7 repelling beads joined by 9 springs

Classical beads a to g move in a plane. Each of the springs ab, ag, bc, bf, cd, cf, de, ef, fg has the energy r²/2, and each of the 21 pairs of beads adds −ln r, r being their distance. Springs can cross. Enclose the lowest energy E₀.

Bounds are rounded outwards (lower ones down, upper ones up), the best c down, and energies in other dimensions up. Gaps come from the printed bounds.

For any w > 0, −ln r ≥ m(w) − wr²/2 with m = (1 + ln w)/2, and equality at w = 1/r². Giving each pair a weight w leaves Σ m(w) plus a quadratic form in the positions, with the matrix Ω = L − L(w), where L is the springs' graph Laplacian and L(w) that of the weights. So Ω ⪰ 0 proves E₀ ≥ Σ m(w).

Equal weights. The degrees are 2, 3, 3, 2, 2, 4, 2, and det(λ − L) = λ(λ − 2)(λ² − 8λ + 14)(λ³ − 8λ² + 18λ − 10). Its lowest nonzero root, 0.8299, must cover the eigenvalue 7w of L(w), so w = 0.1185 (rounded down) and E₀ ≥ −11.90.

Paths. There are 9, 9, 3 pairs at graph distances D = 1, 2, 3. Try w = c/D². By Cauchy–Schwarz a pair's r² is at most D times the sum of r² along a shortest path, so it loads each spring there by c/D, shared equally among such paths. The loads, divided by c, are
ef fg: 1 + 3/2 + (3/2)/3 = 3
ab cd: 1 + 2/2 + (3/2)/3 = 2.5
bc: 1 + 2/2 + 1/3 = 2.3333
bf cf: 1 + 2/2 + (1/2)/3 = 2.1667
ag de: 1 + 1/2 + (1/2)/3 = 1.6667
Loads up to 1 keep Ω ⪰ 0, so c ≈ 0.3333. The unrounded c gives m ≈ −0.0493, −0.7425, −1.1479 and E₀ ≥ −10.57. Testing Ω directly allows c = 0.4225, for −8.09.

Free weights. E is convex in the Gram matrix of the beads, so its minimum in 6 dimensions is easy to find, and its unrounded distances give the best w, here rounded down.
pairs | D | r | w | m
ab cd | 1 | 1.613 | 0.384 | 0.0214
ag de | 1 | 1.225 | 0.666 | 0.2968
bc | 1 | 1.570 | 0.405 | 0.0481
bf cf | 1 | 1.301 | 0.59 | 0.2362
ef fg | 1 | 1.863 | 0.288 | −0.1224
ac bd | 2 | 3.160 | 0.1 | −0.6513
af df | 2 | 2.442 | 0.167 | −0.3949
be cg | 2 | 2.988 | 0.112 | −0.5946
bg ce | 2 | 1.801 | 0.308 | −0.0888
eg | 2 | 3.620 | 0.0763 | −0.7865
ad | 3 | 4.704 | 0.0451 | −1.0494
ae dg | 3 | 4.304 | 0.0539 | −0.9603
Ω has the diagonal 0.584, 1.101, 1.101, 0.584, 0.496, 1.91, 0.496, and exact elimination finds only the positive pivots 0.584, 0.451, 0.553, 0.143, 0.007, 0.005. So E₀ ≥ −6.304. Weights of 14 digits (<0.01 s) give −6.290829, and with the best of 150 descents in 2D,
−6.290829 ≤ E₀ ≤ −6.290828.

Relative to the spring energy, which the virial theorem fixes at 10.5, the gap is 53% with equal weights, 41% with paths, 17% with the best c and under 0.0001% with free weights. The relaxed optimum spans 2 dimensions (numerically), with Σx² = 18.8, 2.51 along its principal axes. In 1D the best found is −5.174.